Delsarte–Yudin and Cohn–Woo three-point bounds for 24 particles on the sphere S⁴ with the exponential repulsion exp(−1.5r)

N = 24 classical particles lie on the unit sphere in ℝ⁵, and r is the chord between two. The energy E sums exp(−1.5r) over all 276 pairs, and E₀ is its minimum.

Bounds are rounded outwards (lower ones down, upper ones up). The percentages that pairs and triples leave or close come from the printed bounds, and shares of the slack are rounded so that they add up.

Write exp(−1.5r) as f(t), with t = x·y = 1 − r²/2. The zonal polynomials of S⁴ are P₁ = t, P₂ = (5t² − 1)/4, P₃ = (7t³ − 3t)/4, P₄ = (21t⁴ − 14t² + 1)/8, P₅ = (33t⁵ − 30t³ + 5t)/8, … By the addition theorem, each structure factor S_k = 1 + (1/12) Σ_pairs P_k(t) is a sum of squares. For h = Σ c_k P_k,
E = 288 c₀ − 12 h(1) + Σ_pairs (f − h) + 12 Σ_(k≥1) c_k S_k,
so E₀ ≥ 288 c₀ − 12 h(1) if h ≤ f and c₁, c₂, … ≥ 0.

Where should h touch f? The uniform moments are ⟨t^j⟩ = 0, 1/5, 0, 3/35, 0, … If S₁ to S_m vanished, a particle's 23 partners would have Σ t^j = 24⟨t^j⟩ − 1 = −1, 19/5, −1, 37/35, −1, … up to j = m. Rule m, the Gauss or Radau quadrature for these sums, puts w partners at each root t of a polynomial. As f's derivatives are nonnegative, its Hermite interpolant there is an h ≤ f. Each has c_k ≥ 0, and proves E₀ ≥ 12 Σ w f. The last column is the rule's own 1 + Σ w P_(m+1)(t), which no real configuration can make negative. All entries are calculated from the unrounded t and w.
m | polynomial | t (w) | f(t) | lower bound | S_(m+1)
1 | 23t + 1 | −1/23 (23) | 0.1145 | 31.60 | −4.7
2 | (t + 1)(55t − 7) | −1 (3.48), 0.127 (19.52) | 0.04979, 0.1378 | 34.36 | −4.3
3 | 45t² + 10t − 7 | −0.521 (9.6), 0.299 (13.4) | 0.07309, 0.1692 | 35.628 | −0.64
4 | (t + 1)(49t² + 6t − 7) | −1 (0.53), −0.444 (10.05), 0.322 (12.42) | 0.04979, 0.07814, 0.1743 | 35.7131 | 1.4
At m = 5, 14t³ + 35t² + 4t − 5 has a root outside (−1, 1). Rule 4 has S₆ = 3.2, S₇ = −0.37, S₈ = 0.57, S₉ = 0.84, S₁₀ = 1.7. Imposing S_k ≥ 0 up to k = 18 gives 35.7155.

For an explicit h of degree 4, round the nodes to −1, −0.4, −0.4, 0.3, 0.3 (doubled where h is tangent). Calculated unrounded and shown to 6 decimals, f's divided differences are
order 0: 0.049787, 0.08127, 0.08127, 0.169513, 0.169513
order 1: 0.052471, 0.072852, 0.126062, 0.214897
order 2: 0.033968, 0.076014, 0.126908
order 3: 0.032343, 0.072705
order 4: 0.031047
h = 0.049787 + 0.052471(t + 1) + 0.033968(t + 1)(t + 0.4) + 0.032343(t + 1)(t + 0.4)² + 0.031047(t + 1)(t + 0.4)²(t − 0.3)
= 0.11953 + 0.127102t + 0.105226t² + 0.078914t³ + 0.031047t⁴
= 0.143237 + 0.160922 P₁ + 0.100739 P₂ + 0.045094 P₃ + 0.011827 P₄.
Here f − h = (t + 1)(t + 0.4)²(t − 0.3)² f⁽⁵⁾(ξ)/120 ≥ 0, h(1) = 0.461819 and E₀ ≥ 35.710.

Could real particles follow rule 4? Call its shells A, B, C. The polynomials ℓ_a = Σ ℓ_ak P_k that are 1 on shell a and 0 on the others are 0.0778 + 0.1667 P₁ + 1.0889 P₂, 0.2858 − 1.5935 P₁ − 1.8793 P₂, 0.6364 + 1.4268 P₁ + 0.7904 P₂. Sums of their products would be uniform averages, so a pair in shell c, at t, would carry 24 Σ ℓ_ak ℓ_bk P_k(t)/n_k − ℓ_a(1)δ_bc − ℓ_b(1)δ_ac triangles with the other sides a and b, where n_k = 1, 5, 14 counts harmonics. The table uses the unrounded t and ℓ, and takes each triangle on one of its sides.
ab on c | Gram determinant | count
AA on A | −4 | −0.622
AB on A | −2.085 | 1.487
AC on A | −0.46 | −1.332
BB on A | −0.789 | −4.173
BC on A | −0.015 | 12.733
CC on A | −0.414 | 1.019
BB on B | 0.233 | 2.901
BC on B | 0.629 | 6.367
CC on B | 0.504 | 5.377
CC on C | 0.756 | 7.027
The count is negative for AA on A, AC on A and BB on A. The count is positive, although a negative determinant forbids the triangle, for AB on A, BC on A and CC on A.

For three distinct particles x, y, z let u = x·y, v = x·z, p = y·z − uv and q = (1 − u²)(1 − v²). The zonal polynomials of the azimuths about x become Q₀ = 1, Q₁ = p, Q₂ = (4p² − q)/3, Q₃ = 2p³ − pq, Q₄ = (16p⁴ − 12p²q + q²)/5, Q₅ = (16p⁵ − 16p³q + 3pq²)/3, … Averaged over triples, M_k[i, j] = 22⟨u^i v^j Q_k⟩ + ⟨u^(i+j) (1 − u²)^k⟩ is positive semidefinite, by the same addition theorem, and the Gram determinant requires q ≥ p². A semidefinite program adds this up to total degree D, and interval arithmetic verifies its bound.
D | moments | nearest shells t (w) with w > 0.06, uncertified | lower bound | seconds
8 | 40 | −1 (0.2), −0.82 (1), −0.41 (9.6), 0.25 (1.7), 0.33 (10.6) | 35.7257 | 0.2
10 | 66 | …, −0.82 (1), −0.45 (7.8), −0.21 (2.1), 0.32 (11.4), 0.46 (0.6) | 35.7370 | 0.5
12 | 101 | …, −0.7 (1.6), −0.5 (3.7), −0.31 (5.3), 0.21 (1.8), 0.35 (10.2) | 35.7399 | 2.5
14 | 146 | …, −0.62 (2.7), −0.39 (6.4), −0.17 (1.1), 0.22 (3), 0.36 (9.1) | 35.7424 | 7.1
16 | 203 | …, −0.45 (3.5), −0.32 (4.5), 0.06 (0.7), 0.27 (4.5), 0.36 (7.2) | 35.7432 | 9.9

The best of 1000 numerical descents has, numerically, 6 kinds of site (12 + 6 + 2 + 2 + 1 + 1), with t from −1 to 0.470. Its verified energy gives 35.7432 ≤ E₀ ≤ 35.7754. Random positions average 40.795, so the correlation energy (the amount that the upper bound saves) is 5.020. Pairs alone leave 1.2% of the correlation energy. Triples close 17.0% of that at D = 8, 35.9% at D = 10, 40.7% at D = 12, 44.9% at D = 14 and 46.2% at D = 16, leaving 0.64%.

At D = 10 the gain over pairs (uncertified) falls to 94% without M₀, 15% without M₁, 36% without M₂ and 22% without M₃. It stays above 95% without any one of q ≥ p², M₄ and M₅. At D = 16, S₁ to S₈ are 0, 0.00046, 0, 0.045, 1.7, 2.3, 0.43, 0.48 in the relaxed optimum (where 0 means under 10⁻⁴) and 5.0×10⁻¹⁰, 0.00053, 0.022, 0.051, 1.9, 1.9, 0.65, 0.65 in the trial. On the trial, the certificate's slack comes from M₃ (34%), penalized triangles (23%), M₂ (20%), M₁ (12%), M₀ (7%) and smaller terms (4%). No pair's slack can exceed the gap, so interval bounds on it show that a ground state has every r ≥ 0.26.